A one-dimensional mixture of two Bose gases and two Fermi gases with contact repulsion

Spinless particles fill an infinite line, with ħ = 1, total density 1 and pair potentials λc δ(x − x′). We bound the ground-state energy per particle, E, at λ = 0.05, 0.2, 1 and 2.

Species | Density | Mass | c with A | c with B | c with C | c with D
A (boson) | 0.1 | 1 | 4 | 4 | 3 | 0
B (boson) | 0.4 | 1 | 4 | 2 | 2 | 2
C (fermion) | 0.2 | 2 | 3 | 2 | – | 4
D (fermion) | 0.3 | 5 | 0 | 2 | 4 | –

Bounds on E and e(γ) are rounded outwards (lower ones down, upper ones up). Gaps come from the printed numbers.

A Lieb–Liniger gas of density n, inverse mass μ and coupling g has the energy density μn³e(γ)/2, with γ = g/(μn). Here e rises from γ at weak coupling to π²/3, and is enclosed from its integral equation, at the unrounded γ. The lowest state of any symmetry is bosonic, so this is a lower bound for any set of species that share μ and g. Split H into such pieces, where the μ's of those that hold a species add to at most its 1/mass, and the g's of those that hold a pair to at most its λc. The pieces' energies add to a lower bound. Like fermions never meet, so their coupling counts as ∞.

λ | Piece | n | μ | g | γ | e(γ) ≥ | Energy
0.05 | BCD | 0.9 | 0.11 | 0.1 | 1.01 | 0.6440 | 0.02582
0.05 | AC | 0.3 | 0.094 | 0.15 | 5.32 | 1.819 | 0.00231
0.05 | CD | 0.5 | 0.04 | 0.1 | 5.00 | 1.768 | 0.00442
0.05 | A | 0.1 | 0.906 | 0.05 | 0.552 | 0.3973 | 0.00018
0.05 | C | 0.2 | 0.256 | ∞ | ∞ | 3.289 | 0.00337
0.05 | D | 0.3 | 0.05 | ∞ | ∞ | 3.289 | 0.00222
So E ≥ 0.0383. Unused coupling: AB 0.2.
0.2 | ABC | 0.7 | 0.086 | 0.05 | 0.831 | 0.5532 | 0.0082
0.2 | BCD | 0.9 | 0.17 | 0.35 | 2.29 | 1.145 | 0.0709
0.2 | AC | 0.3 | 0.214 | 0.55 | 8.57 | 2.198 | 0.0064
0.2 | CD | 0.5 | 0.03 | 0.45 | 30.0 | 2.893 | 0.0054
0.2 | A | 0.1 | 0.7 | 0.2 | 2.86 | 1.313 | 0.0005
So E ≥ 0.091. Unused coupling: AB 0.75, BD 0.05.
1 | ABC | 0.7 | 0.3 | 0.71 | 3.38 | 1.447 | 0.0744
1 | BCD | 0.9 | 0.2 | 1 | 5.56 | 1.855 | 0.1352
1 | AB | 0.5 | 0.5 | 0.273 | 1.09 | 0.6833 | 0.0214
1 | A | 0.1 | 0.2 | 3.017 | 151 | 3.204 | 0.0003
So E ≥ 0.231. Unused coupling: AB 3.017, AC 2.29, BB 0.017, BC 0.29, BD 1, CD 3.
2 | ABC | 0.7 | 0.3 | 1.4 | 6.67 | 2.003 | 0.1031
2 | BCD | 0.9 | 0.2 | 1.8 | 10.0 | 2.310 | 0.1684
2 | AB | 0.5 | 0.5 | 0.8 | 3.20 | 1.403 | 0.0438
2 | A | 0.1 | 0.2 | 5.8 | 290 | 3.244 | 0.0003
So E ≥ 0.315. Unused coupling: AB 5.8, AC 4.6, BC 0.8, BD 2.2, CD 6.2.

From above, a group of species shares one Lieb–Liniger wavefunction, with μ averaged over its particles and g over its pairs. Groups that overlap are independent, and add the mean field λc n n′ for each two of their species. Separate domains divide the line; n is then the density inside one, and its energy is weighted by its share.

λ | Group | Domain (share) | n | μ | g | γ | e(γ) ≤ | Energy
0.05 | AB | 1 (1) | 0.5 | 1 | 0.136 | 0.272 | 0.2166 | 0.01354
0.05 | C | 1 (1) | 0.2 | 0.5 | ∞ | ∞ | 3.290 | 0.00658
0.05 | D | 1 (1) | 0.3 | 0.2 | ∞ | ∞ | 3.290 | 0.00888
Mean field adds 0.03500, so E ≤ 0.0640.
0.2 | A | 1 (0.42) | 5/21 | 1 | 0.8 | 3.36 | 1.443 | 0.0041
0.2 | D | 1 (0.42) | 5/7 | 0.2 | ∞ | ∞ | 3.290 | 0.0504
0.2 | B | 2 (0.58) | 20/29 | 1 | 0.4 | 0.580 | 0.4141 | 0.0394
0.2 | C | 2 (0.58) | 10/29 | 0.5 | ∞ | ∞ | 3.290 | 0.0196
Mean field adds 0.0552, so E ≤ 0.169.
1 | A | 1 (0.31) | 10/31 | 1 | 4 | 12.4 | 2.456 | 0.0128
1 | D | 1 (0.31) | 30/31 | 0.2 | ∞ | ∞ | 3.290 | 0.0924
1 | B | 2 (0.42) | 20/21 | 1 | 2 | 2.10 | 1.085 | 0.1968
1 | C | 3 (0.27) | 20/27 | 0.5 | ∞ | ∞ | 3.290 | 0.0903
So E ≤ 0.393.
2 | A | 1 (0.29) | 10/29 | 1 | 8 | 23.2 | 2.793 | 0.0166
2 | D | 1 (0.29) | 30/29 | 0.2 | ∞ | ∞ | 3.290 | 0.1056
2 | B | 2 (0.46) | 20/23 | 1 | 4 | 4.60 | 1.700 | 0.2571
2 | C | 3 (0.25) | 0.8 | 0.5 | ∞ | ∞ | 3.290 | 0.1053
So E ≤ 0.485.

Method | λ = 0.05 | λ = 0.2 | λ = 1 | λ = 2
E ≥, pieces of one species (0.1 s per λ) | 0.0224 | 0.036 | 0.073 | 0.090
E ≥, pieces of up to two species (0.1 s) | 0.0311 | 0.069 | 0.159 | 0.218
E ≥, pieces of up to three species (0.1 s) | 0.0383 | 0.091 | 0.231 | 0.315
E ≥, pieces of up to four species (0.1 s) | 0.0383 | 0.091 | 0.231 | 0.315
E ≤, all independent | 0.0655 | 0.209 | 0.934 | 1.811
E ≤, one group | 1.0857 | 1.086 | 1.086 | 1.086
E ≤, all apart | 0.1610 | 0.275 | 0.529 | 0.663
E ≤, best grouping | 0.0640 | 0.169 | 0.393 | 0.485
best gap/upper bound | 40% | 46% | 41% | 35%